Onsager's bound for 53 ions in a round harmonic trap

53 classical point ions move in three dimensions: 50 of kind A (charge q = 1, stiffness s = 1) and 3 of kind B (charge q = 1, stiffness s = 4). A pair at distance r has the energy qq′/r, and the trap gives each particle qsρ²/2, where ρ is its distance from the centre. A charge 10 of the same sign is fixed at the centre. Enclose the lowest energy E₀.

Bounds are rounded outwards (lower ones down, upper ones up). Percentage gaps come from the printed bounds.

Onsager's idea is to smear each charge over a ball of radius a. By Newton's theorem that can only lower the repulsions, and it adds the self-energy 3q²/(5a). The result is a charged fluid, whose energy is convex in its density, so it can't lie below the fluid's equilibrium.

The fluid. A layer that encloses the charge y balances at ρ³ = y/s, and adds (3/2)(sy²)^(1/3) per unit charge, whose integral is 0.9(sy⁵)^(1/3). Stiffer kinds lie inside, with empty gaps between them.
kind | y | ρ | energy
B | 10 to 13 | 1.357 to 1.481 | 36.37
A | 13 to 63 | 2.351 to 3.979 | 833.04
The total is 869.41.

Smearing also raises a particle's trap energy by (3/10)qsa². The two costs are least at a³ = q/s, when the ball has the fluid's density, and then total 0.9q²/a. The table uses the unrounded a.
kind | a | cost each | cost in all
A | 1 | 0.9 | 45.00
B | 0.63 | 1.42866 | 4.29
Subtracting 49.29 gives E₀ ≥ 820.12.

The best of 300 numerical descents gives 820.12 ≤ E₀ ≤ 823.10. Its particles lie at these ρ:
kind | fluid | crystal | 2a | median distance to the nearest particle of any kind
A | 2.35–3.98 | 50 at 3.21–3.30 | 2.00 | 1.64
B | 1.36–1.48 | 3 at 1.39 | 1.26 | 2.01

Overlapping balls account for 4.3% of the gap (uncertified, from unrounded values): 138 AA pairs within 2.00, the closest at 1.62. The rest is the smeared crystal's energy above the fluid's. Relative to the correlation energy, 46.31, by which the crystal undercuts the 869.41 of the fluid, the gap is 6.4%. Other shapes, each at its best size, do no better:
smearing | lower bound | gap
hollow spheres | 817.66 | 12%
Gaussian clouds | 818.45 | 10%
balls of one radius, 0.949 | 819.14 | 8.6%

By the virial theorem the trap holds a third of E₀, so in any ground state its energy is between 273.37 and 274.37.